Weighted clusters for a compass-type model on the rhombohedral lattice, K = (1, 0.6)

Spins 1/2 with Pauli matrices σ = (X, Y, Z) sit on the infinite rhombohedral lattice (triangular layers in ABC stacking). Its 3D cell has one site (A), and A(1,−1,0) is A shifted by (1,−1,0) cells. Each cell's six bonds form two symmetry classes:
class 1, K₁ = 1: x-bond A–A(1,−1,0); y-bond A–A(1,0,1); z-bond A–A(0,1,1) (in a layer, making sheets)
class 2, K₂ = 0.6: x-bond A–A(0,0,1); y-bond A–A(0,1,0); z-bond A–A(1,0,0) (between layers, making a connected net)
H = Σ K σᵞᵢσᵞⱼ counts each bond once. Here γ is the bond's own axis. Bound the ground-state energy per site, e.

Bounds are rounded outwards (lower ones down, upper ones up). Gaps and percentages come from the printed numbers.

Let k₁, k₂ be the means of ⟨σᵞσᵞ⟩ over each class. Then e = 3k₁ + 1.8 k₂. A symmetry that permutes the bonds' axes permutes X, Y and Z with them, by a rotation that includes time reversal if the permutation is odd. A site's half of its bonds splits by axis into anticommuting sums, with norms (1.6, 1.6, 1.6) at A. Their squares add, so e ≥ −√(1.6² + 1.6² + 1.6²) ≥ −2.7713.

Any state bounds e from above. These repeat a unit along the given cell vectors, perhaps with commuting or disjoint gates on top, so that interval arithmetic can evaluate them on the infinite lattice.
optimized unit | repeated by | e ≤
two unentangled spins | (1,0,0) (1,−1,1) (0,1,1) | −1.6 + 10⁻⁶
two spins with 12 commuting gates exp(−iθSᶻSᶻ), one a bond, in local axes | (1,0,0) (1,−1,1) (0,1,1) | −1.8030
one 12-site cluster | (2,0,0) (1,1,3) (1,−2,0) | −1.7119
one 12-site cluster joined by three 4-site gates | (2,0,0) (1,1,3) (1,−2,0) | −1.7626

For Anderson's cluster bound, spread one cell's total couplings, 3 for k₁ and 1.8 for k₂, over the matching terms in a cluster, to make an operator W. Averaged over its symmetry copies, ⟨W⟩ = e in the ground state, so e ≥ λ for its lowest eigenvalue λ. The weights can be tuned, and other terms added with weights that cancel over equivalent places, since neither changes that average. These are six of 48 clusters tried with tuned weights, each the best trade-off of bound and simplicity in its size range, except III, picked as a weaker contrast:
I, a triangle with two of its 22 neighbours: A, A(−1,0,0), A(0,0,1), A(0,−1,0), A(−1,1,1)
II, a triangle with four of its 22 neighbours: A, A(−1,0,0), A(0,0,1), A(0,−1,0), A(−1,1,1), A(−1,1,0), A(0,1,1)
III, a tetrahedron with three of its 24 neighbours and one further site: A, A(−1,0,0), A(0,−1,0), A(0,0,1), A(−1,−1,0), A(−1,0,1), A(0,−1,1), A(−1,−1,1)
IV, a class-1 triangle with six of its 22 neighbours: A, A(1,−1,0), A(0,−1,−1), A(1,0,0), A(0,0,−1), A(1,−1,−1), A(1,0,1), A(−1,0,−1), A(1,−2,−1)
V, a triangle with eight of its 22 neighbours: A, A(−1,0,0), A(0,0,1), A(0,−1,0), A(−1,1,1), A(−1,1,0), A(0,1,1), A(1,0,1), A(−1,0,−1), A(1,−1,0), A(0,−1,−1)
VI, A with its twelve neighbours: A, A(1,−1,0), A(−1,1,0), A(1,0,1), A(−1,0,−1), A(0,1,1), A(0,−1,−1), A(1,0,0), A(−1,0,0), A(0,1,0), A(0,−1,0), A(0,0,1), A(0,0,−1)

The table has certified lower bounds on e, with the number of free weights in brackets. The gap is from a row's best bound to the best trial state's energy, relative to that energy's magnitude, 1.8030.
cluster | sites | bonds by class | equal weights | tuned weights | added pair terms | added four-site terms | gap | seconds
I | 5 | 5+3 | −2.5478 | −2.5153 (3) | −2.5153 (9) | −2.4490 (19) | 36% | 0.1
II | 7 | 8+7 | −2.4313 | −2.3355 (7) | −2.3337 (23) | −2.2898 (166) | 27% | 2
III | 8 | 6+12 | −2.4739 | −2.4739 (1) | −2.4739 (2) | −2.4739 (5) | 37% | 0.2
IV | 9 | 12+9 | −2.2440 | −2.2126 (3) | −2.2126 (8) | −2.1964 (46) | 22% | 1
V | 11 | 17+11 | −2.2520 | −2.1389 (14) | −2.1177 (70) | not run | 17% | 11
VI | 13 | 18+18 | −2.2249 | −2.0926 (3) | −2.0670 (8) | not run | 15% | 17
On VI, tuned weights close 31% of the gap from −2.2249 and added pair terms 6.1%. The 7 sites of II beat the 8 of III by 0.1841.

Number the sites of VI from 1 to 13. Each row's terms share its weight evenly.
for | terms | equal weight | mean in a ground state of that W | tuned weight
k₁ | 1–2, 1–3, 1–4, 1–5, 1–6, 1–7 | 1 | −0.368 | 1.8
k₁ | 2–4, 2–7, 3–5, 3–6, 4–6, 5–7 | 1 | −0.530 | 0.8
k₁ | 8–10, 8–13, 9–11, 9–12, 10–13, 11–12 | 1 | −0.548 | 0.4
k₂ | 1–8, 1–9, 1–10, 1–11, 1–12, 1–13 | 0.6 | −0.302 | 1
k₂ | 2–8, 2–11, 3–9, 3–10, 4–8, 4–12, 5–9, 5–13, 6–10, 6–12, 7–11, 7–13 | 1.2 | −0.498 | 0.8
Equal weights let k₁ be −0.548 on 8–10 but −0.368 on the equivalent 1–2. Tuning gives these two terms the weights 0.067 and 0.30, and both means become −0.447 in a mixture of the tuned W's lowest states. With these rounded weights, interval Cholesky factorization proves W ≥ −2.0929, so e ≥ −2.0929. The table's −2.0926 comes from a separate certificate, with the weights tuned to seven decimals.

That optimum still tells apart operators that the lattice makes equivalent. Added terms equalize the set below, the best of up to four tried, using one of the five further free weights.
added terms | mean beforehand | weight
X₃X₁₂, X₃X₁₃, X₂X₁₂, X₂X₁₃, Y₅Y₁₀, Y₅Y₁₁, Y₄Y₁₀, Y₄Y₁₁, Z₆Z₈, Z₇Z₈, Z₆Z₉, Z₇Z₉ | 0.479 | 0.64
X₅X₁₁, X₆X₈, X₇X₉, X₄X₁₀, Y₃Y₁₂, Y₇Y₈, Y₆Y₉, Y₂Y₁₃, Z₃Z₁₃, Z₅Z₁₀, Z₄Z₁₁, Z₂Z₁₂ | 0.409 | −0.64
The five earlier weights are now 2.31, 0.52, 0.17, 1.58, 0.22. With this rounding, W ≥ −2.0670, so e ≥ −2.0670, a gain of 0.0259.

So −2.0670 ≤ e ≤ −1.8030, which is 0.2030 to 0.4670 below the unentangled state's −1.6. Diagonalizing 15 sites with periods (2,1,1) (2,−2,1) (1,−2,−2) gives an uncertified −1.3307, which the upper bound rules out for the infinite lattice.
uncertified mean | optimum of cluster VI | best trial state | difference × coefficient in e
k₁ | −0.4419 | −0.3900 | 0.1557
k₂ | −0.4119 | −0.3517 | 0.1084
The last column adds up to 0.2641, which differs from cluster VI's gap of 0.2640 owing to rounding.

Retuning cluster V, without added terms, at other values of K₂ gives these bounds, beside its uncertified means:
K₂ | e ≥ | k₁ | k₂
0 | −1.4526 | −0.48 | 0.03
0.2 | −1.6317 | −0.47 | −0.37
0.4 | −1.8762 | −0.45 | −0.43
0.8 | −2.4116 | −0.44 | −0.46
1 | −2.6912 | −0.43 | −0.47
1.4 | −3.2659 | −0.41 | −0.49
Used as a trial state at another K₂, the original ground state has energy e + (3k₂)(K₂ − 0.6), which can't be below that row's bound. Since e ≤ −1.8030, K₂ = 1.4 gives k₂ ≥ (−3.2659 + 1.8030)/2.4 ≥ −0.610 and K₂ = 0 gives k₂ ≤ (−1.4526 + 1.8030)/(−1.8) ≤ −0.194.